Lattice gas on the triangular bilayer, with a hard core, V₃, V₄ and V₄′

The infinite triangular bilayer consists of the integer points (x, y, z) with z = 0 or 1, with metric R² = x² + xy + y² + z². Each site has an occupation n = 0 or 1, and H = Σ V nᵢnⱼ, counting each pair once, with couplings labelled by symmetry class. No two particles may form a pair of class 1, 1′ or 2.

class | R² | example | pairs per site
1 | 1 | (0,0,0) to (1,0,0), Δz = 0 | 3
1′ | 1 | (0,0,0) to (0,0,1), Δz = ±1 | 1/2
2 | 2 | (0,0,0) to (1,0,1) | 3
3 | 3 | (0,0,0) to (1,1,0) | 3
4 | 4 | (0,0,0) to (2,0,0), Δz = 0 | 3
4′ | 4 | (0,0,0) to (1,1,1), Δz = ±1 | 3

Bound the least energy per site E₀ at each density θ from 0 to close packing, for (V₃, V₄, V₄′) = (4, −1, 1), (3, 1, −1), (8, 3, −4) and (20, 5, 9).

With spatial averages θ = ⟨n⟩ and P = ⟨nᵢnⱼ⟩, the energy per site is E = 3V₃P₃ + 3V₄P₄ + 3V₄′P₄′. An inequality that holds in every state of a small cluster can be averaged over all the cluster's symmetry images. That makes it a linear constraint on these moments in any configuration, periodic or not. Below, a, b, c, … are the values on a cluster's sites, in order, and brackets give the classes of their pairs. Coexisting domains of two structures attain the chord between their points (θ, E). Kanamori's method proves a chord to be E₀ by writing E minus the chord as a sum of nonnegative terms.

For (4, −1, 1), E = 12P₃ − 3P₄ + 3P₄′. A search of periodic cells suggests these structures, with moments (θ, P₃, P₄, P₄′):
I: the empty lattice; (0, 0, 0, 0); E = 0
II: particles only at (0,0,0), with periods (2,0,0), (0,2,0) (8-site cell); (1/8, 0, 1/8, 0); E = −3/8
III: particles only where x − y + 3z ≡ 0 mod 6 (12-site cell); (1/6, 1/18, 0, 1/9); E = 1

On the tetrahedron a (0,0,0), b (2,0,0), c (1,−1,1), d (0,1,1) [ac, ad excluded; cd in class 3; ab in 4; bc, bd in 4′], the integer N = a−b+c+d has ⟨N⟩ = 2θ and ⟨N²⟩ = 4θ + 2P₃ − 2P₄ − 4P₄′, so N(N−1) ≥ 0 gives L₁ = θ + P₃ − P₄ − 2P₄′ ≥ 0.
Chord I–II is exact, as E + 3θ = 3L₁ + 9P₃ + 9P₄′ ≥ 0.
On the 8-site cluster a (0,0,0), b (1,0,0), c (0,1,0), d (1,1,0), e (0,0,1), f (1,0,1), g (0,1,1), k (1,1,1) [ab, ac, ae, af, ag, bc, bd, be, bf, bg, bk, cd, ce, cf, cg, ck, df, dg, dk, ef, eg, fg, fk, gk excluded; ad, ek in 3; ak, de in 4′], N = a+b+c+d+e+f+g+k has ⟨N⟩ = 8θ and ⟨N²⟩ = 8θ + 4P₃ + 4P₄′, so (N−1)(N−2) ≥ 0 gives L₂ = 1 − 8θ + 2P₃ + 2P₄′ ≥ 0.
Chord II–III is exact, as E − (33θ − 9/2) = 3L₁ + (9/2)L₂ ≥ 0.
On (0,0,0), (1,1,0), (0,0,1) [ac excluded; ab in 3; bc in 4′], (a−b+c)(a−b+c−1) ≥ 0 gives L₃ = θ − P₃ − P₄′ ≥ 0.
Also 1/6 − θ = (1/6)L₂ + (1/3)L₃, so III is close-packed.

So at chemical potential μ the ground state has θ = 1/8 for −3 < μ < 33. A linear program at fixed θ also bounds E₀, starting from the range that the one-site moment leaves each term alone (Fréchet's inequalities). The table gives its bound at the θ of II and III as larger clusters are admitted, and the worst gap there, relative to |E| = 1 of III.

θ | 1/8 | 1/6 | gap
each term alone (Fréchet) | −3/8 | −1/2 | 150%
plus L on ≤ 3 sites | −3/8 | −1/2 | 150%
plus L on ≤ 4 sites | −3/8 | −1/2 | 150%
plus L on ≤ 8 sites | −3/8 | 1 | 0

For (3, 1, −1), E = 9P₃ + 3P₄ − 3P₄′. The candidates are:
I: θ = 0, E = 0
IV: particles only at (0,0,0), (1,1,1), with periods (3,0,0), (0,3,0) (18-site cell); (1/9, 0, 0, 1/18); E = −1/6
V: particles only where 2x − y + 4z ≡ 0 mod 8 (16-site cell); (1/8, 0, 0, 1/24); E = −1/8
III: θ = 1/6, E = 1/6

Chord I–IV is exact, as E + (3/2)θ = (3/2)L₁ + (15/2)P₃ + (9/2)P₄ ≥ 0.
On a (0,0,0), b (1,0,0), c (2,0,0), d (0,1,0), e (1,1,0), f (0,2,0), g (1,2,0), k (0,0,1), l (1,0,1), m (2,0,1), o (0,1,1), p (1,1,1), r (2,1,1), s (0,2,1), add these lines, whose means follow the arrows:
  2(f + m) − (a + b + c + d + e + k + l + o + p + s) → −6θ
  3(dg + lr) + ae + bf + cd + kp + ls + mo → 12P₃
  ac + af + km + ks − 2(cf + ms) → 0, in class 4
  ap + bs + co + ek − 2(dm + fl) − 3(fr + gm) → −6P₄′
  am + as + ck + cs + fk − 5fm → 0, in a further class 5, with R² = 5
Over 79 allowed states the least sum is −1, so L₄ = 1 − 6θ + 12P₃ − 6P₄′ ≥ 0.
Chord IV–V is exact, as E − (3θ − 1/2) = (1/2)L₄ + 3P₃ + 3P₄ ≥ 0.
On a (0,−1,0), b (1,−1,0), c (−1,0,0), d (0,0,0), e (1,0,0), f (−1,1,0), g (0,1,0), k (0,0,1) [ab, ac, ad, ak, bd, be, bk, cd, cf, ck, de, df, dg, dk, eg, ek, fg, fk, gk excluded; ae, af, bc, bg, cg, ef in 3; ag, bf, ce in 4], N = a+b+c+d+e+f+g+k has ⟨N⟩ = 8θ and ⟨N²⟩ = 8θ + 12P₃ + 6P₄, so (N−1)(N−2) ≥ 0 gives L₅ = 1 − 8θ + 6P₃ + 3P₄ ≥ 0.
Chord V–III is exact, as E − (7θ − 1) = (1/2)L₄ + (1/2)L₅ + (3/2)P₄ ≥ 0.
So θ = 1/9 for −3/2 < μ < 3 and θ = 1/8 for 3 < μ < 7.

For (8, 3, −4), E = 24P₃ + 9P₄ − 12P₄′. The candidates are:
I: θ = 0, E = 0
IV: θ = 1/9, E = −2/3
III: θ = 1/6, E = 0

Chord I–IV is exact, as E + 6θ = 6L₁ + 18P₃ + 15P₄ ≥ 0.
Chord IV–III is exact, as E − (12θ − 2) = 2L₄ + 9P₄ ≥ 0.
So θ = 1/9 for −6 < μ < 12.

For (20, 5, 9), E = 60P₃ + 15P₄ + 27P₄′. The candidates are:
I: θ = 0, E = 0
VI: particles only at (0,0,0), (0,2,1), with periods (2,2,0), (−2,4,0) (24-site cell); (1/12, 0, 0, 0); E = 0
VII: particles only at (0,0,0), (0,2,1), with periods (2,0,0), (−2,4,0) (16-site cell); (1/8, 0, 1/24, 0); E = 5/8
III: θ = 1/6, E = 19/3

Chord I–VI is exact, as E = 60P₃ + 15P₄ + 27P₄′ ≥ 0.
On a (1,−1,0), b (2,−1,0), c (0,0,0), d (1,0,0), e (2,0,0), f (3,0,0), g (0,1,0), k (1,1,0), l (2,1,0), m (0,2,0), o (1,2,0), p (1,−1,1), r (2,−1,1), s (0,0,1), t (1,0,1), u (2,0,1), v (3,0,1), w (0,1,1), β (1,1,1), γ (2,1,1), ζ (0,2,1), η (1,2,1), add:
  −(a + b + d + e + g + k + p + r + t + u + w + β) → −12θ
  ae + ag + bc + bf + bk + eg + go + lm + pu + pw + rs + rv + rβ + uw + wη + γζ → 16P₃
  ak + bg + ce + df + do + em + pβ + rw + su + tv + tη + uζ → 12P₄
  au + aw + bs + bv + bβ + cr + ep + ew + fr + gp + gu + gη + kr + lζ + mγ + ow → 16P₄′
  aβ + bw + gr + kp − (cζ + fη + ms + ov) → 0, in class 5
  af + pv − (cl + sγ) → 0, in a further class 6, with R² = 7
  av + fp − (cγ + ls) → 0, in a further class 7, with R² = 8
Over 535 allowed states the least sum is −1, so L₆ = 1 − 12θ + 16P₃ + 12P₄ + 16P₄′ ≥ 0.
Chord VI–VII is exact, as E − (15θ − 5/4) = (5/4)L₆ + 40P₃ + 7P₄′ ≥ 0.
On a (0,0,0), b (1,0,0), c (2,0,0), d (0,1,0), e (1,1,0), f (0,2,0), g (1,0,1), k (0,1,1), l (1,1,1) [ab, ad, ag, ak, bc, bd, be, bg, bk, bl, ce, cg, cl, de, df, dg, dk, dl, ef, eg, ek, el, fk, fl, gk, gl, kl excluded; ae, bf, cd in 3; ac, af, cf in 4; al, ck, fg in 4′], N = a+b+c+d+e+f+g+k+l has ⟨N⟩ = 9θ and ⟨N²⟩ = 9θ + 6P₃ + 6P₄ + 6P₄′, so (N−1)(N−2) ≥ 0 gives L₇ = 1 − 9θ + 3P₃ + 3P₄ + 3P₄′ ≥ 0.
On a (1,−1,0), b (0,0,0), c (1,0,0), d (0,1,0), e (1,1,0), f (0,0,1), g (1,0,1), k (2,0,1), l (0,1,1), m (1,1,1), add:
  −(b + c + d + e + f + g + l + m) → −8θ
  ad + be + fm + kl → 4P₃
  bm + ef − ak → P₄′
Over 26 allowed states the least sum is −1, so L₈ = 1 − 8θ + 4P₃ + P₄′ ≥ 0.
Chord VII–III is exact, as E − (137θ − 33/2) = (1/2)L₂ + 5L₇ + 11L₈ ≥ 0.
So θ = 1/12 for 0 < μ < 15 and θ = 1/8 for 15 < μ < 137. At θ = 1/6 the linear program's bound, with Fréchet's inequalities always kept, drops from 19/3 to 25/4 without L₂. No other single L matters there.

The searches whose results were kept took 0.3 s, with candidate clusters and inequalities already listed.